Delsarte–Yudin bounds for 160 particles on the sphere S⁵ with the inverse-cube repulsion 1/r³

N = 160 classical particles lie on the unit sphere in ℝ⁶, and r is the chord between two. The energy E sums 1/r³ over all 12720 pairs, and E₀ is its minimum.

Bounds are rounded outwards (lower ones down, upper ones up). Gaps come from the printed bounds, and shares of the gap are rounded so that they add up.

With t = x·y = 1 − r²/2, a pair has f(t) = 1/(2 − 2t)^(3/2). The zonal polynomials of S⁵ are P₁ = t, P₂ = (6t² − 1)/5, P₃ = (8t³ − 3t)/5, P₄ = (80t⁴ − 48t² + 3)/35, P₅ = (24t⁵ − 20t³ + 3t)/7, P₆ = (112t⁶ − 120t⁴ + 30t² − 1)/21, P₇ = (128t⁷ − 168t⁵ + 60t³ − 5t)/15, … By the addition theorem, each structure factor S_k = 1 + (1/80) Σ_pairs P_k(t) is a sum of squares. For h = Σ c_k P_k,
E = 12800 c₀ − 80 h(1) + Σ_pairs (f − h) + 80 Σ_(k≥1) c_k S_k,
so E₀ ≥ 12800 c₀ − 80 h(1) if h ≤ f and c₁, c₂, … ≥ 0.

Where should h touch f? The uniform moments are ⟨t^j⟩ = 0, 1/6, 0, 1/16, 0, 1/32, 0, 7/384, … If S₁ to S_m vanished, a particle's 159 partners would have Σ t^j = 160⟨t^j⟩ − 1 = −1, 77/3, −1, 9, −1, 4, −1, 23/12, … up to j = m. Rule m, the Gauss or Radau quadrature for these sums, puts w partners at each root t of a polynomial. As f's derivatives are nonnegative, its Hermite interpolant there is an h ≤ f. Each has c_k ≥ 0, and proves E₀ ≥ 80 Σ w f. The last column is the rule's own 1 + Σ w P_(m+1)(t), which no real configuration can make negative. All entries are calculated from the unrounded t and w.
m | polynomial | t (w) | f(t) | lower bound | S_(m+1)
1 | 159t + 1 | −0.006 (159) | 0.3502 | 4455 | −31
2 | (t + 1)(237t − 37) | −1 (22.34), 0.156 (136.66) | 0.1250, 0.4561 | 5209 | −33
3 | 459t² + 15t − 74 | −0.418 (77.51), 0.386 (81.49) | 0.2093, 0.7340 | 6083 | −11
4 | (t + 1)(296t² − 59t − 37) | −1 (5.58), −0.268 (91.3), 0.467 (62.13) | 0.1250, 0.2477, 0.9086 | 6380 | −11
5 | 1064t³ + 120t² − 369t − 15 | −0.629 (32.44), −0.040 (85.5), 0.556 (41.06) | 0.1701, 0.3332, 1.196 | 6649 | −4.2
6 | (t + 1)(590t³ − 72t² − 177t + 9) | −1 (1.74), −0.516 (44.91), 0.050 (78.36), 0.588 (33.99) | 0.1250, 0.1894, 0.3820, 1.337 | 6728.8 | −3.0
7 | 830t⁴ + 350t³ − 393t² − 105t + 18 | −0.775 (10.94), −0.375 (50.41), 0.123 (67.83), 0.606 (29.82) | 0.1495, 0.2192, 0.4304, 1.431 | 6763.2 | 1.1
At m = 8 the rule needs w = −3.9 at t = −1. Rule 7 has S₉ = 5.0, S₁₀ = 1.2, S₁₁ = −2.4, S₁₂ = 1.1, S₁₃ = 1.9.

For an explicit h of degree 6, round the nodes to −1, −0.5, −0.5, 0.1, 0.1, 0.6, 0.6 (doubled where h is tangent). Calculated unrounded and shown to 5 decimals, f's divided differences are
order 0: 0.125, 0.19245, 0.19245, 0.41409, 0.41409, 1.39754, 1.39754
order 1: 0.1349, 0.19245, 0.36939, 0.69014, 1.96691, 5.24078
order 2: 0.1151, 0.29491, 0.53458, 2.55353, 6.54775
order 3: 0.16346, 0.39946, 1.83541, 7.98842
order 4: 0.21455, 1.30541, 5.59365
order 5: 0.68179, 3.8984
order 6: 2.01038
h = 0.125 + 0.1349(t + 1) + 0.1151(t + 1)(t + 0.5) + 0.16346(t + 1)(t + 0.5)² + 0.21455(t + 1)(t + 0.5)²(t − 0.1) + 0.68179(t + 1)(t + 0.5)²(t − 0.1)² + 2.01038(t + 1)(t + 0.5)²(t − 0.1)²(t − 0.6)
= 0.35164 + 0.56339t + 0.58142t² + 0.16029t³ + 0.99948t⁴ + 3.09425t⁵ + 2.01038t⁶
= 0.57384 + 1.20367 P₁ + 1.6125 P₂ + 1.71177 P₃ + 1.37964 P₄ + 0.90249 P₅ + 0.37695 P₆.
Here f − h = (t + 1)(t + 0.5)²(t − 0.1)²(t − 0.6)² f⁽⁷⁾(ξ)/5040 ≥ 0, h(1) = 7.761 and E₀ ≥ 6724.

Rule 7 violates S₁₁ ≥ 0. Linear programs go further, with h ≤ f proved in interval arithmetic.
degree | k > 7 held at S_k ≈ 0 | nearest shells t (w) with w ≥ 0.01, uncertified | lower bound | next S_k ≤ −0.002 (k ≤ 24) | seconds
11 | 11 | −0.225 (37.76), 0.157 (59.16), 0.611 (28.69) | 6768.8 | S₁₂ = −0.55 | 0.04
12 | 11, 12 | −0.182 (34.08), 0.163 (56.87), 0.611 (28.6) | 6769.1 | – | 0.04

The best of 608 numerical descents has, numerically, 115 kinds of site, with t from −0.986 to 0.747. Its verified energy gives 6769.1 ≤ E₀ ≤ 6795.4. Random positions average 8638, so the correlation energy (the amount that the upper bound saves) is 1843. Relative to the correlation energy, the gap is 127% at degree 1, 86% at 2, 39% at 3, 23% at 4, 7.9% at 5, 3.6% at 6, 1.7% at 7, 1.4% at 11 and 1.4% at 12.

Of the remaining gap of 26.3, Σ (f − h) supplies 61.9% (all shares are uncertified, and from unrounded values). Here the trial's pairs are assigned to the relaxed optimum's nearest shell in t:
r | partners, relaxed | partners, trial | share of gap
0.882 | 28.6 | 30.2 | 46.7%
1.294 | 56.9 | 56.6 | 7.6%
1.538 | 34.1 | 32.76 | 1.0%
1.724 | 32.4 | 32.04 | 1.6%
1.906 | 7.03 | 7.4 | 5.0%
The S_k supply 38.1%, with 3.8% from those that the next table leaves out. Forbidding P_k at degree 12 adds the last column to the relative gap. A 0 means zero within the solvers' tolerance.
k | c_k | relaxed S_k | trial S_k | share of gap | loss
1 | 1.23 | 0 | 6.5×10⁻⁷ | under 0.1% | 229%
2 | 1.71 | 0 | 0.00067 | 0.4% | 111%
5 | 1.16 | 0 | 0.0087 | 3.1% | 18%
6 | 0.612 | 0 | 0.034 | 6.4% | 5.5%
7 | 0.228 | 0 | 0.29 | 20.0% | 1.4%
8 | 0 | 1.8 | 2.2 | 0% | 0
9 | 0 | 3.7 | 2.5 | 0% | 0
10 | 0 | 0.82 | 0.76 | 0% | 0
11 | 0.0421 | 0 | 0.35 | 4.4% | 0.32%

No slack term can exceed the gap, so a ground state has every r ≥ 0.3 (by interval bounds on the last f − h; the trial's least is 0.712) and S₁ ≤ 26.3/(80c₁) ≤ 0.27, or |Σx| ≤ 6.6.